A spin-4 Bose gas with collision energies 6, 8, 0, 7, 7: bounds for all particle numbers

N bosons of spin f = 4 share one spatial mode, so each has 9 states. With n_F the number of pairs of total spin F = 0, 2, 4, 6, 8,
H = 6 n₀ + 8 n₂ + 7 n₆ + 7 n₈.
Bound the ground-state energy E_N for every N, and the energy per pair e = lim 2E_N/N².

Bounds are rounded outwards (lower ones down, upper ones up). Pair fractions are rounded to sum to 1.

The energy per pair is linear in the fractions x_F of pairs with each F, and any condensate bounds it from above. In one Zeeman state the x_F are squared Clebsch–Gordan coefficients, and the energies are about 7 for |4⟩, 7 for |3⟩, 4.797 for |2⟩, 5.958 for |1⟩ and 5.900 for |0⟩. The lowest has x = (0, 0, 45/143, 14/55, 28/65). Among all superpositions of two Zeeman states, the following have the two lowest interior minima. The state √p |4⟩ + √(1 − p) |−2⟩ has 7 p² + (686/143) (1 − p)² + (2330/429) p(1 − p), which is at most 4.117 at p = 0.327. The state √p |2⟩ + √(1 − p) |−1⟩ has at most (686/143) p² + 5.9578 (1 − p)² + (9325/1001) p(1 − p), which is at most 4.784 at p = 0.903. Varying all 9 amplitudes gives e ≤ 4.063, with x ≈ (0, 0.0462, 0.4262, 0.2263, 0.3013).

For k = 1, …, 8, the rank-k multipole's square, N + 2 Σ R_k(F) n_F with the 6j symbol R_k(F) = 9{4 4 F; 4 4 k}, isn't negative. So G_k = Σ R_k(F) x_F ≥ −1/(N − 1), which tends to 0. Minimizing over the x_F under such conditions bounds e from below. Start from e ≥ 0 at x₄ = 1, and each time impose the violated one that gains most. Bounds come from the unrounded minima.
1. G₅ = (−572 x₀ + 247 x₂ − 166 x₄ + 241 x₆ + 16 x₈)/572 is −0.290 there. Imposing G₅ ≥ 0 gives e ≥ 2.855, at x₄ = 241/407 and x₆ = 166/407. In its place, G₁ (which was −0.50) would give 2.692, G₄ (which was −0.23) would give 1.134 and G₂ (which was −0.15) would give 0.779.
2. G₁ = (−20 x₀ − 17 x₂ − 10 x₄ + x₆ + 16 x₈)/20 is −0.276 there. Imposing G₁ ≥ 0 gives e ≥ 3.867, at x₄ = 64/143, x₆ = 16/55 and x₈ = 17/65. In its place, G₂ (which was −0.30) would give 3.099.
3. G₂ = (1540 x₀ + 883 x₂ − 230 x₄ − 791 x₆ + 784 x₈)/1540 is −0.0831 there. Imposing G₂ ≥ 0 gives e ≥ 4.062, at x₂ ≈ 0.046, x₄ ≈ 0.426, x₆ ≈ 0.226 and x₈ ≈ 0.302.
All 8 now hold. As Σ x_F = 1,
6 x₀ + 8 x₂ + 7 x₆ + 7 x₈ = 36599/9009 + (202/21) G₅ + (425/231) G₁ + (275/117) G₂ + (11057/1001) x₀,
so for every N, (36599/9009) N(N − 1) − (124408/9009) N ≤ 2E_N ≤ 4.063 N(N − 1).

Before rounding, the two sides agree within 10⁻⁵, so no condensate beats the best one found by more than that, while the mean over all pair states is 256/45. Unrounded, the best condensate has G₁ ≈ 0, G₂ ≈ 0, G₃ ≈ 0.23, G₄ ≈ 0.0047, G₅ ≈ 0, G₆ ≈ 0.18, G₇ ≈ 0.19, G₈ ≈ 0.067.

At finite N, the bounds on E_N are:
N | ≥ (same certificate) | ≥ (linear program at this N) | ≤ (diagonalization) | ≤ (condensate)
6 | 19.5 | 25.9 | 37.4 | 61.0
8 | 58.5 | 65.5 | 87.1 | 113.8
9 | 84.1 | 91.1 | 111.9 | 146.3
12 | 185.2 | 191.2 | 223.6 | 268.2
16 | 377.0 | 378.6 | 433.9 | 487.6